Landau levels with both Rashba and Dresselhaus coupling

An electron in the continuum plane has H = ½π² + 0.2(σ_xπ_y − σ_yπ_x) + ½(σ_xπ_x − σ_yπ_y) − 0.125σ_z, with π = p + 0.25(−y, x) for a field B = 0.5, Pauli matrices σ and ħ = m = e = 1. With n the Landau index, the parity (−1)ⁿσ_z is conserved. Enclose E, the second Landau level of parity +1.

Bounds, including intermediate ones, are rounded outwards (lower ones down, upper ones up). Relative gaps and percentages come from the printed numbers.

The state (n, σ_z) has energy ½(n + ½) − 0.125σ_z. The Rashba term joins (n, ↑) to (n + 1, ↓), with the squared element 2·0.5·0.2²(n + 1) = 0.04(n + 1). The Dresselhaus term joins (n, ↓) to (n + 1, ↑), with 0.25(n + 1). The sector is a chain with energies aᵢ and bonds bᵢ from i to i + 1:
i | n, spin | aᵢ | bᵢ²
0 | 0, ↑ | 0.125 | 0.04
1 | 1, ↓ | 0.875 | 0.5
2 | 2, ↑ | 1.125 | 0.12
3 | 3, ↓ | 1.875 | 1
4 | 4, ↑ | 2.125 | 0.2
5 | 5, ↓ | 2.875 | 1.5
6 | 6, ↑ | 3.125 | 0.28
7 | 7, ↓ | 3.875 | 2
8 | 8, ↑ | 4.125 | 0.36
9 | 9, ↓ | 4.875 | 2.5

Cutting the chain gives upper bounds. For lower bounds, Cauchy–Schwarz trades each bond b of the tail for shifts −w and −b²/w of its two sites. If the tail then stays above ε, there are at most as many levels below ε as negative pivots dᵢ = aᵢ − ε − bᵢ²/dᵢ₊₁.

Keep 4 sites, with w alternating between 0.61 and 0.11 from b₃ on. Site 4 becomes 2.125 − 0.11 − 1/0.61 ≥ 0.375, and site 5 becomes 2.875 − 0.61 − 0.2/0.11 ≥ 0.446. Every two sites these rise by 0.18 and 0.27. At ε = 0.326:
  d₃ = 1.549 − 0.61 ≈ 0.939
  d₂ = 0.799 − 0.12/0.939 ≈ 0.6712
  d₁ = 0.549 − 0.5/0.6712 ≈ −0.1959
  d₀ = −0.201 + 0.04/0.1959 ≈ 0.0032
With one negative pivot, E ≥ 0.326. The plain cut at ε = 0.345 has
  d₃ = 1.53
  d₂ = 0.78 − 0.12/1.53 ≈ 0.70157
  d₁ = 0.53 − 0.5/0.70157 ≈ −0.18269
  d₀ = −0.22 + 0.04/0.18269 ≈ −0.0010
With two negative pivots, E ≤ 0.345.

Keep 8 sites, with w alternating between 0.54 and 0.09 from b₇ on. Site 8 becomes 4.125 − 0.09 − 2/0.54 ≥ 0.3312962, and site 9 becomes 4.875 − 0.54 − 0.36/0.09 ≥ 0.3350000. Every two sites these rise by 0.074 and 0.11. At ε = 0.3278926:
  d₇ = 3.5471074 − 0.54 ≈ 3.0071074
  d₆ = 2.7971074 − 0.28/3.0071074 ≈ 2.70399466
  d₅ = 2.5471074 − 1.5/2.70399466 ≈ 1.99237258
  d₄ = 1.7971074 − 0.2/1.99237258 ≈ 1.696724569
  d₃ = 1.5471074 − 1/1.696724569 ≈ 0.957736551
  d₂ = 0.7971074 − 0.12/0.957736551 ≈ 0.671811984
  d₁ = 0.5471074 − 0.5/0.671811984 ≈ −0.19714845
  d₀ = −0.2028926 + 0.04/0.19714845 ≈ 0.00000019
With one negative pivot, E ≥ 0.3278926. The plain cut at ε = 0.3278949 has
  d₇ = 3.5471051
  d₆ = 2.7971051 − 0.28/3.547105 ≈ 2.7181675
  d₅ = 2.5471051 − 1.5/2.7181675 ≈ 1.99526273
  d₄ = 1.7971051 − 0.2/1.99526273 ≈ 1.696867674
  d₃ = 1.5471051 − 1/1.696867674 ≈ 0.957783955
  d₂ = 0.7971051 − 0.12/0.957783955 ≈ 0.671815885
  d₁ = 0.5471051 − 0.5/0.671815885 ≈ −0.19714643
  d₀ = −0.2028949 + 0.04/0.19714643 ≈ −0.000000026
With two negative pivots, E ≤ 0.3278949.

In exact arithmetic, with gaps relative to the cyclotron energy 0.5:
sites | first w | lower | upper | relative gap | seconds
2 | 0.77 | 0.31 | 0.93 | 1.2 | 0.03
3 | 0.13 | 0.326 | 0.373 | 0.094 | 0.04
4 | 0.61 | 0.326 | 0.345 | 0.038 | 0.03
5 | 0.11 | 0.3277 | 0.3294 | 0.0034 | 0.03
6 | 0.56 | 0.32788 | 0.32823 | 7.0e-4 | 0.04
8 | 0.54 | 0.3278926 | 0.3278949 | 4.6e-6 | 0.04
10 | 0.54 | 0.3278926597 | 0.3278926674 | 1.5e-8 | 0.04

The eigenstate's weights on sites 0 to 7 are about 0.29644, 0.30508, 0.33797, 0.04421, 0.01536, 7.7e-4, 1.6e-4 and 4.9e-6 (uncertified). They give ⟨σ_z⟩ ≈ 0.300. Second-order perturbation theory from site 1 gives 0.875 + 0.04/0.75 − 0.5/0.25 ≈ −1.072, which is below the best lower bound by 280% of 0.5.

The first three levels of each parity:
parity | level | lower | upper
+1 | 1 | 0.01648 | 0.01649
+1 | 2 | 0.32789 | 0.32790
+1 | 3 | 0.91896 | 0.91897
−1 | 1 | −0.04884 | −0.04883
−1 | 2 | 0.53876 | 0.53877
−1 | 3 | 1.03455 | 1.03456
The ground level has parity −1, and the first gap lies between 0.06531 and 0.06533, against 0.25 without spin–orbit coupling.